Rydberg blockade on a 15-site patch of the honeycomb lattice, at detuning Δ = 1

15 atoms sit on a triangular grid of spacing 1 (dots are empty):
   .   .   1
 2   3   .   4
   .   5   6
 7   8   .   9
   .  10  11
12  13   .  14
   .   .  15
A radius of 1.3 blockades 15 pairs: 1–4, 2–3, 3–5, 4–6, 5–6, 5–8, 6–9, 7–8, 8–10, 9–11, 10–11, 10–13, 11–14, 12–13, 14–15. No such pair may be doubly excited. In units of half the Rabi frequency, H = −Σ σˣᵢ − Δk on the allowed configurations, where k counts excited atoms and Δ = 1. Bound the lowest energy E₀.

Bounds, including those on Hψ/ψ, ⟨k⟩ and the cliques' levels, are rounded outwards (lower ones down, upper ones up). Widths come from the printed bounds.

Keeping the blockade only inside the cliques {1,4}, {2,3}, {5,6}, {7,8}, {9}, {10,11}, {12,13}, {14,15} enlarges the space, which can only lower the energy. Each clique is then a superatom whose drive grows as √size, with lowest level −(1 + √(1 + 4×2))/2 = −2 and −(1 + √(1 + 4×1))/2 > −1.619, so E₀ ≥ −7×2 − 1.619 = −15.619.

Off-diagonal elements are ≤ 0, so E₀ ≥ min Hψ/ψ for any ψ > 0 (Barta). The N(k) configurations with k excitations leave at most F(k) atoms free to be excited. Take ψ = 1.06ᵏ. Then Hψ/ψ (last column) is lowest for an excited set that leaves the most free:
k | N | such a set | its free atoms | F | −k/1.06 − k − 1.06F ≥
0 | 1 | {} | {1…15} | 15 | −15.9
1 | 15 | {1} | {2,3,5…15} | 13 | −15.73
2 | 90 | {1,2} | {5…15} | 11 | −15.55
3 | 280 | {1,2,7} | {5,6,9…15} | 9 | −15.38
4 | 487 | {1,2,5,7} | {9…15} | 7 | −15.2
5 | 472 | {1,2,5,7,9} | {10,12,13,14,15} | 5 | −15.02
6 | 237 | {2,5,7,9,10,12} | {1,4,14,15} | 4 | −15.91
7 | 52 | {1,2,5,7,9,10,12} | {14,15} | 2 | −15.73
8 | 4 | {1,2,5,7,9,10,12,14} | {} | 0 | −15.55
So this ψ gives E₀ ≥ −15.91. From above, ψ = 1.1ᵏ weights the rows by N×1.21ᵏ ≈ 1, 18.2, 132, 496, 1044, 1224, 744, 197, 18.4. The unrounded weights give ⟨k⟩ ≥ 4.660, so E₀ ≤ −(1 + 2/1.1)⟨k⟩ ≤ −13.13.

Now let ψ be any function of k. Barta gives E₀ ≥ −15.48 if every ratio r(k) = ψ(k+1)/ψ(k) has F(k)r(k) ≤ 15.48 − k − k/r(k−1). Rounding each down:
  r(0) = 15.48/15 → 1.032
  r(1) = (15.48 − 1 − 1/1.032)/13 → 1.039
  r(2) = (15.48 − 2 − 2/1.039)/11 → 1.05
  r(3) = (15.48 − 3 − 3/1.05)/9 → 1.069
  r(4) = (15.48 − 4 − 4/1.069)/7 → 1.105
  r(5) = (15.48 − 5 − 5/1.105)/5 → 1.191
  r(6) = (15.48 − 6 − 6/1.191)/4 → 1.11
  r(7) = (15.48 − 7 − 7/1.11)/2 → 1.086
and finally 15.48 − 8 − 8/1.086 ≈ 0.11 ≥ 0. This is a tridiagonal eigenproblem with squared off-diagonals (k+1)F(k) = 15, 26, 33, 36, 35, 30, 28, 16. Rayleigh's upper bound replaces F(k) by its mean (k+1)N(k+1)/N(k), giving 15, 2²×90/15 ≈ 24.0, 3²×280/90 ≈ 28.0, 4²×487/280 ≈ 27.8, 5²×472/487 ≈ 24.2, 6²×237/472 ≈ 18.1, 7²×52/237 ≈ 10.8, 8²×4/52 ≈ 4.92.

Or each excited atom brings its own factor:
atoms | neighbours | factor | true occupation ≈
1, 15 | 1: {4} | 1 | 0.36
2, 12 | 2: {3} | 1.17 | 0.67
7 | 7: {8} | 1.17 | 0.71
3, 13 | 3: {2,5} | 0.82 | 0.03
4, 14 | 4: {1,6} | 1 | 0.31
9 | 9: {6,11} | 1.17 | 0.65
5, 10 | 5: {3,6,8} | 1.17 | 0.63
6, 11 | 6: {4,5,9} | 0.82 | 0.02
8 | 8: {5,7,10} | 0.82 | 0.01
Of the 1638 configurations, none is worse than the first of these three:
  {2,5,7,9,10,12} excited, {1,4,14,15} free: −6 − 6/1.17 − 4×1 ≥ −15.129
  {2,4,5,7,9,10,12} excited, {14,15} free: −7 − 6/1.17 − 1/1 − 2×1 ≥ −15.129
  {2,4,5,7,9,10,12,14} excited, none free: −8 − 6/1.17 − 2/1 ≥ −15.129
So E₀ ≥ −15.129, against −15.91 with one factor.

Barta's and Rayleigh's bounds, each optimized separately, with parameters counted after symmetry and widths relative to the 5.8581 that driving provably gains below −8:
  ψ(k), from the two tridiagonal eigenvalues (8 parameters): [−15.4718, −13.1710], 39%
  a factor per excited atom (9 parameters): [−15.1188, −13.8430], 22%
  × a function of k (16 parameters): [−14.7767, −13.8445], 16%
  × a factor per free atom (22 parameters, 0.2 s): [−14.0580, −13.8563], 3.4%
  × pair factors at distance 2 in the blockade graph (30 parameters, 0.2 s): [−13.9989, −13.8566], 2.4%
  eigenvector (all 1638 configurations): [−13.8582, −13.8581]

Eigenvectors also give E₀ ≥ −12.5672 at Δ = 0.75 and −15.2637 at 1.25. By concavity in Δ, the ground state's ⟨k⟩ lies between 4(13.8581 − 12.5672) = 5.1636 and 4(15.2637 − 13.8581) = 5.6224.